The best order of 7 unequal line charges in a linear harmonic trap

7 classical particles move on the x axis: 3 of kind A (charge q = 1, trap energy 0.5x² − 0.1x), 3 of kind B (charge q = 2, trap energy x²) and 1 of kind C (charge q = 3, trap energy 1.5x² − 1.5x). A pair at distance r adds −qq′ ln r. Find the order in the ground state, and enclose its energy E₀.

Bounds, including the cost of other orders, are rounded outwards (lower ones down, upper ones up), and the closest rival's energy down and its slack up. Percentages come from the printed bounds.

In a fixed order each pair energy is convex in x′ − x, so it lies above its tangent at trial positions, a constant force qq′/r. The particles then decouple. With G the net force on one from the others and the linear term, minimizing kx²/2 − Gx, where k = q, gives E ≥ E_trial − Σ (kx − G)²/(2k) for that whole order. Take BBBAAAC at −3.27, −1.83, −0.55, 0.41, 1.11, 1.83, 3.25. For each later particle, a row gives the distance, the pair energy and the force on that particle.
B₁ | 1.44, −1.45857, 2.7778 | 2.72, −4.00253, 1.4706 | 3.68, −2.60583, 0.5435 | 4.38, −2.9541, 0.4566 | 5.1, −3.25848, 0.3922 | 6.52, −11.24925, 0.9202
B₂ | 1.28, −0.98744, 3.125 | 2.24, −1.61295, 0.8929 | 2.94, −2.15682, 0.6803 | 3.66, −2.59493, 0.5464 | 5.08, −9.75187, 1.1811
B₃ | 0.96, 0.08164, 2.0833 | 1.66, −1.01364, 1.2048 | 2.38, −1.7342, 0.8403 | 3.8, −8.01001, 1.5789
A₄ | 0.7, 0.35667, 1.4286 | 1.42, −0.35066, 0.7042 | 2.84, −3.13141, 1.0563
A₅ | 0.72, 0.3285, 1.3889 | 2.14, −2.28242, 1.4019
A₆ | 1.42, −1.05197, 2.1127
particle | G | kx | slack
B₁ | −6.5609 | −6.54 | 0.00011
B₂ | −3.6479 | −3.66 | 3.7×10⁻⁵
B₃ | −1.1117 | −1.1 | 3.4×10⁻⁵
A₄ | 0.4306 | 0.41 | 0.00021
A₅ | 1.0795 | 1.11 | 0.00047
A₆ | 1.8593 | 1.83 | 0.00043
C₇ | 9.7511 | 9.75 | 2.0×10⁻⁷
The rows' pair energies sum to −25.52876 − 17.10401 − 10.67621 − 3.1254 − 1.95392 − 1.05197, and the trap adds 27.35260. The minimum for BBBAAAC is therefore in [−32.0890, −32.0876].

trial for BBBAAAC | lower | upper | gap/(Σ_pairs qq′)
equal spacing 1.1 from −3.2, matched to the equilibrium | −36.3 | −30.5 | 9.7%
equilibrium rounded to 0.1 | −32.21 | −32.05 | 0.27%
equilibrium rounded to 0.01 | −32.0890 | −32.0876 | 0.0023%
equilibrium rounded to 0.001 | −32.087834 | −32.087814 | 3.3×10⁻⁵%
Here Σ_pairs qq′ = 60.

The closest rival, BBABAAC, taken at −3.28, −1.84, −0.84, 0.11, 1.08, 1.82, 3.25, has the unbalanced forces 0.013, −0.004, 0.024, −0.026, 0.012, 0.018, −0.028, so it can't go below its energy less its slack, −31.977 − 0.001 = −31.978. Certifying all 140 orders at their equilibria, in interval arithmetic, took 0.2 s. The table has the lowest 14 and the highest two.
rank | order | spacings | E, at least
1 | BBBAAAC | 1.44, 1.28, 0.96, 0.70, 0.73, 1.42 | −32.087817
2 | BBABAAC | 1.44, 1.00, 0.94, 0.97, 0.74, 1.42 | −31.978
3 | BABBAAC | 1.14, 1.00, 1.24, 0.98, 0.74, 1.43 | −31.888
4 | ABBBAAC | 1.21, 1.33, 1.25, 0.98, 0.74, 1.43 | −31.865
5 | BBAABAC | 1.44, 0.99, 0.69, 0.93, 1.03, 1.44 | −31.829
6 | BABABAC | 1.14, 1.00, 0.97, 0.95, 1.03, 1.45 | −31.751
7 | ABBABAC | 1.21, 1.32, 0.98, 0.95, 1.03, 1.45 | −31.729
8 | BAABBAC | 1.12, 0.73, 0.95, 1.24, 1.04, 1.45 | −31.631
9 | BBAAABC | 1.43, 0.99, 0.68, 0.68, 0.95, 1.78 | −31.630
10 | ABABBAC | 1.20, 1.04, 0.96, 1.24, 1.04, 1.45 | −31.620
11 | BABAABC | 1.14, 0.99, 0.96, 0.69, 0.96, 1.78 | −31.554
12 | AABBBAC | 0.90, 1.05, 1.27, 1.25, 1.04, 1.45 | −31.539
13 | ABBAABC | 1.21, 1.32, 0.97, 0.69, 0.96, 1.79 | −31.533
14 | BBBAACA | 1.45, 1.29, 0.98, 0.72, 1.33, 1.43 | −31.532
139 | CAABABB | 1.18, 0.68, 0.90, 0.94, 0.95, 1.41 | −22.82
140 | CAAABBB | 1.17, 0.67, 0.65, 0.89, 1.24, 1.42 | −22.67
The first equilibrium's energy is at most −32.087816. So −32.087817 ≤ E₀ ≤ −32.087816, and the ground state is BBBAAAC. Any other order costs at least 0.10 more, about 0.17% of Σ_pairs qq′.